50 bosons in a tilted double well with attraction: bounds from sums of squares

50 bosons share two modes, with hopping 25, energy offset 5 and on-site interaction U = −1. S_z is half the population difference, and a constant is dropped. On the 51 states of S = 25, with [S_x, S_y] = iS_z,
H = −S_z² − 50 S_x + 5 S_z.
Bound the lowest eigenvalue E.

Bounds are rounded outwards (lower ones down, upper ones up). Gaps and percentages come from the printed numbers, unless stated otherwise.

A coherent state along the unit vector n has ⟨S_x²⟩ = 612.5 n_x² + 12.5, so ⟨H⟩ = −612.5 n_z² − 1250 n_x + 125 n_z − 12.5. At n = (√0.7296, 0, −0.52), E ≤ −1310.82. At the unrounded minimum the curvatures of ⟨H⟩/S are 22.91 and 58.59, so harmonic fluctuations would lower its −1310.828 by (√58.59 − √22.91)²/4, to −1312.884 (uncertified). With m the projection on the unrounded best n, the states m = 24 and 23 lie 40.7 and 81.7 above m = 25, and |⟨25|H|23⟩| ≈ 12.7. Mixing m ≥ 23 gives E ≤ −1312.781, m ≥ 21 gives E ≤ −1312.975, m ≥ 17 gives E ≤ −1313.015 and m ≥ 9 gives E ≤ −1313.016.

Berezin–Lieb. H is an integral over coherent-state projectors, which resolve the identity, of a function found by S_x → 26 n_x and S_x² → 26·26.5 n_x² − 13. So E is at least that function's minimum on the sphere. The function is −689 n_z² − 1300 n_x + 130 n_z + 13. Adding 799.24 (n² − 1) and completing squares, E ≥ 13 − 799.24 − 650²/799.24 − 65²/110.24 ≥ −1353.20.

Real squares. Adding 1.18 times the Casimir S_x² + S_y² + S_z² = 650 gives H + 767 = 1.18 S_x² + 1.18 S_y² + 0.18 S_z² − 50 S_x + 5 S_z. Completing each square, E ≥ −767 − 25²/1.18 − 2.5²/0.18 ≥ −1331.39. Equality would need the sharp values S_x ≈ 21.2, S_y = 0 and S_z ≈ −13.9, against ΔS_y ΔS_z ≥ |⟨S_x⟩|/2 ≈ 10.6.

Complex squares are positive too, and bring in the commutators:
A = 1.159 S_x − 0.982 iS_y − 24.886, A†A = 1.343281 S_x² + 0.964324 S_y² − 57.685748 S_x + 1.138138 S_z + 619.312996,
B = 0.159 S_z − 0.228 iS_y + 2.009, B†B = 0.051984 S_y² + 0.025281 S_z² − 0.036252 S_x + 0.638862 S_z + 4.036081.
With 1.159 times the Casimir,
H + 753.35 = 1.159 S_x² + 1.159 S_y² + 0.159 S_z² − 50 S_x + 5 S_z = A†A/1.159 + B†B/0.159 + r S_y² − 24.886²/1.159 − 2.009²/0.159,
where r = 1.159 − 0.982²/1.159 − 0.228²/0.159 ≈ 2.6×10⁻⁵ > 0. So E ≥ −753.35 − 24.886²/1.159 − 2.009²/0.159 ≥ −1313.086.

Diagonalization gives E ≤ −1313.01657, which is about 2.19 below the best coherent state's −1310.828. Gaps are shares of that 2.19. The ground state's unrounded moments give ⟨A†A/1.159⟩ ≈ 0.027, ⟨B†B/0.159⟩ ≈ 0.041 and ⟨r S_y²⟩ ≈ 0.00019. The harmonic estimate is too high by 6.1%. The best sums of squares of polynomials of degree d in the spin give these bounds, beside the (uncertified) moments of their dual solutions. Each row has its own certificate, which isn't printed, so d = 1 can beat the rounded squares above.
d | operators | E ≥ | gap | ⟨S_x²⟩ | ⟨S_y²⟩ | ⟨S_z²⟩ | ⟨S_x⟩ | ⟨S_z⟩ | time
1 | 4 | −1313.08493 | 3.1% | 466.69 | 7.48 | 175.83 | 21.48 | −12.67 | 20 ms
2 | 9 | −1313.01660 | 0.0014% | 466.16 | 7.61 | 176.23 | 21.47 | −12.68 | 60 ms
exact | – | −1313.01658 | – | 466.16 | 7.61 | 176.23 | 21.47 | −12.68 | –

For other spins, with the linear terms multiplied by S/25, the energy, that scale and each method's gap are below. The row S = 25 uses the figures above, and the others unrounded ones.
S | E ≤ | scale | Berezin–Lieb | real squares | d = 1 | d = 2
6 | −77.86 | 0.643 | 1592% | 644% | 32% | ≤0.01%
25/2 | −331.19 | 1.19 | 1720% | 756% | 8.0% | ≤0.01%
25 | −1313.01 | 2.19 | 1835% | 839% | 3.1% | 0.0014%
50 | −5229.39 | 4.18 | 1905% | 888% | 1.4% | ≤0.01%
100 | −20873.17 | 8.18 | 1941% | 913% | 0.68% | ≤0.01%